Quantum Max Cut on a graph with 7 vertices and 9 edges

On 7 qubits, hᵢⱼ = (1 − SWAPᵢⱼ)/2 projects on a singlet. Bound the top eigenvalue λ of Σ hᵢⱼ over the 9 edges 1–2, 1–5, 2–3, 2–7, 3–4, 4–5, 4–6, 5–6, 6–7.

Bounds are rounded outwards (lower ones down, upper ones up). Percentages come from the printed bounds, and the share of λ that the matching achieves is rounded down.

Any state's score bounds λ from below. A maximum cut, {1,3,6,7} | {2,4,5}, misses 4–5, 6–7, and scores 7/2 as a product state. Singlets on the matching 2–7, 3–4, 5–6 leave 1/4 on the other edges, and score 3 + 6/4 = 4.5.

From above, a star of d edges has Σh ≤ (d+1)/2, so the positive parts of 2⟨h⟩ − 1 form a fractional matching. Its dual, yᵢ + yⱼ ≥ 1 with y = 1/2 on every vertex, gives λ ≤ (9 + 3.5)/2 = 6.25.

Squares of Hermitian operators are nonnegative, and expand by h² = h and {hᵢⱼ, hᵢₖ} = (hᵢⱼ + hᵢₖ − hⱼₖ)/2. Images are under the 6 symmetries generated by (3 7)(4 6) and (1 3)(4 5).
  (3 − 2(h₁₂ + h₁₅))² = 9 − 6(h₁₂ + h₁₅) − 2h₂₅, weight 1, 3 images
  (3 − 2(h₄₅ + h₄₆ + h₅₆))² = 9 − 6(h₄₅ + h₄₆ + h₅₆), weight 1
The weighted sum is ≥ 0, with constant 3×9 + 9 = 36. Dropping non-edges, each coefficient of −h should reach 6:
  1–2, 2–3, 2–7: 6
  1–5, 3–4, 6–7: 6
  4–5, 4–6, 5–6: 6
So λ ≤ 36/6 = 6.

Diagonalization certifies 5.03059 ≤ λ ≤ 5.03060. Measured from the lower end, the stars are 24% off and these squares 19%. At level k of a hierarchy, a semidefinite program finds the best sum of squares of degree-k polynomials in Paulis or swaps:
  Pauli level 1 (6 moments): λ ≤ 6.7264, 34% off
  swap level 1 (28 moments): λ ≤ 5.4640, 8.6% off
  Pauli level 2 (28 moments): λ ≤ 5.2398, 4.2% off
  swap level 2 (51 moments, 0.5 s): λ ≤ 5.03060, <0.001% off

Uncertified ⟨h⟩ at swap level 1 (in brackets, one of several top eigenstates, symmetrized), for one edge of each symmetry class: 0.60 (0.61) on 1–2, 0.73 (0.57) on 1–5, 0.49 (0.49) on 4–5. The relaxation puts 7.691 on the 21 pairs within {1…7}, where a total spin ≥ 1/2 allows (7 − 1)(7 + 3)/8 = 7.5. That constraint alone gives 5.3743, closing 21% of the gap. Summed before rounding, the relaxation puts 3.149 on 1–2, 1–5, 2–3, 3–4, 4–5, whose top eigenvalue is ≈ 3.118. That constraint with its symmetry images gives 5.4265, closing 9% of the gap.

Total spin 7/2 scores 0. For each lower total spin S, the top eigenvalue, and its bound from swap level 1 with ⟨hS²⟩ = S(S+1)⟨h⟩ imposed:
  S = 5/2, irrep [6,1], dimension 7 − 1 = 6: x/2 ≈ 2.207, where x² − 6x + 7 = 0; bound 2.369
  S = 3/2, irrep [5,2], dimension 21 − 7 = 14: x/2 ≈ 4.225, where x² − 12x + 30 = 0; bound 4.334
  S = 1/2, irrep [4,3], dimension 35 − 21 = 14: x/2 ≈ 5.031, where x⁴ − 26x³ + 240x² − 922x + 1215 = 0; bound 5.358
Only S = 1/2 has a bound reaching λ.

By the printed squares alone, the matching achieves 4.5/6 ≥ 75.0% of λ. With an integral matching the star formula would read (9 + 3)/2 = 6, and the squares prove that too.